Quenched free energy of a disordered mixture of dimers and trimers on a chain

Rods of two and three sites cover part of an infinite chain without overlapping. A step adds a site, with weight u if a dimer starts there, v if a trimer does, or w if it is empty. Steps are independently of type A with (u, w) = (1, 5) or B with (u, w) = (5, 1), with probabilities 3/4 and 1/4, and v = 1 throughout. Bound γ = lim ⟨ln Z⟩/N = −βf per step.

Bounds are rounded outwards (lower ones down, upper ones up), as are the least and greatest ratios below. Gaps come from the printed numbers.

The state is how many further sites are already covered, 0, 1 or 2. From the old state (row) to the new (column), the transfer matrices are A = [5 1 1; 1 0 0; 0 1 0] and B = [1 5 1; 1 0 0; 0 1 0].

By Jensen, averaging Z itself bounds γ from above: (3/4)A + (1/4)B = [4 2 1; 1 0 0; 0 1 0] has the characteristic polynomial λ³ − 4λ² − 2λ − 1 and top eigenvalue 4.4945, so γ ≤ 1.5029. Multiplying each type's matrix by some c > 0 only adds ⟨ln c⟩ to γ, but can improve this annealed bound (Morita). Annealing shifts the types' frequencies to 0.866 and 0.134, and c = (1, 2) counters that. It gives [17 13 5; 5 0 0; 0 5 0]/4, with eigenvalue 5.1183, and subtracting (1/4) ln 2 leaves γ ≤ 1.4596. Such weights on runs of 2, 3 and 4 steps give 1.45723, 1.456989 and 1.4569701. From below, ln Z is convex in the entries' logarithms, so each entry may be replaced by its geometric mean: [3.3437 1.4953 1; 1 0 0; 0 1 0] has eigenvalue 3.8057, and γ ≥ 1.3364.

End the product of matrices with the column e = (4, 1, 1), which doesn't change γ. A step M after the k steps W multiplies Z by a weighted mean of the ratios of WMe's components to We's, whatever came earlier. So the mean logarithms of the least and greatest ratio bound γ.
k = 0: Ae = (22, 4, 1): 1 to 11/2; Be = (10, 4, 1): 1 to 4. So ln 1 ≤ γ ≤ (3/4) ln(11/2) + (1/4) ln 4, or 0.000 ≤ γ ≤ 1.626.
k = 1: AAe = (115, 22, 4): 4 to 11/2; ABe = (55, 10, 4): 5/2 to 4; BAe = (43, 22, 4): 4 to 11/2; BBe = (31, 10, 4): 5/2 to 4. So (3/4) ln 4 + (1/4) ln(5/2) ≤ γ ≤ (3/4) ln(11/2) + (1/4) ln 4, or 1.268 ≤ γ ≤ 1.626.
k = 2: AAAe = (601, 115, 22): 601/115 to 11/2; AABe = (289, 55, 10): 5/2 to 289/115; ABAe = (241, 43, 22): 43/10 to 11/2; ABBe = (169, 31, 10): 5/2 to 31/10; BAAe = (229, 115, 22): 115/22 to 11/2; BABe = (109, 55, 10): 5/2 to 109/43; BBAe = (157, 43, 22): 43/10 to 11/2; BBBe = (85, 31, 10): 5/2 to 31/10. So 1.432 ≤ γ ≤ 1.523.
k = 3: AAAAe = (3142, 601, 115): 601/115 to 5.228; AAABe = (1510, 289, 55): 5/2 to 289/115; AABAe = (1270, 241, 43): 43/10 to 4.395; AABBe = (886, 169, 31): 886/289 to 31/10; ABAAe = (1282, 229, 115): 115/22 to 229/43; ABABe = (610, 109, 55): 5/2 to 109/43; ABBAe = (850, 157, 43): 43/10 to 157/31; ABBBe = (466, 85, 31): 85/31 to 31/10; BAAAe = (1198, 601, 115): 601/115 to 5.232; BAABe = (574, 289, 55): 5/2 to 289/115; BABAe = (478, 241, 43): 43/10 to 478/109; BABBe = (334, 169, 31): 334/109 to 31/10; BBAAe = (826, 229, 115): 115/22 to 229/43; BBABe = (394, 109, 55): 5/2 to 109/43; BBBAe = (394, 157, 43): 43/10 to 157/31; BBBBe = (250, 85, 31): 85/31 to 31/10. The unrounded ratios give 1.443 ≤ γ ≤ 1.462.

Gaps are relative to the plain annealed bound's excess over the last row's midpoint, 0.0459.
k | sequences | γ ≥ | γ ≤ | gap | time
3 | 16 | 1.443 | 1.462 | 41% | <0.01 s
4 | 32 | 1.4559 | 1.4592 | 7.2% | <0.01 s
5 | 64 | 1.45661 | 1.45724 | 1.4% | <0.01 s
6 | 128 | 1.45690 | 1.45703 | 0.28% | <0.01 s
7 | 256 | 1.456958 | 1.456981 | 0.050% | <0.01 s
8 | 512 | 1.4569660 | 1.4569703 | 0.0094% | <0.01 s
10 | 2,048 | 1.45696822 | 1.45696838 | 0.00035% | 0.02 s

The periodic chain AABA = [295 58 32; 56 11 6; 10 2 1] grows at 1.4318 per step, below γ. Long pure stretches, with eigenvalues 5.22787 and 2.86620, give 1.5037, above γ.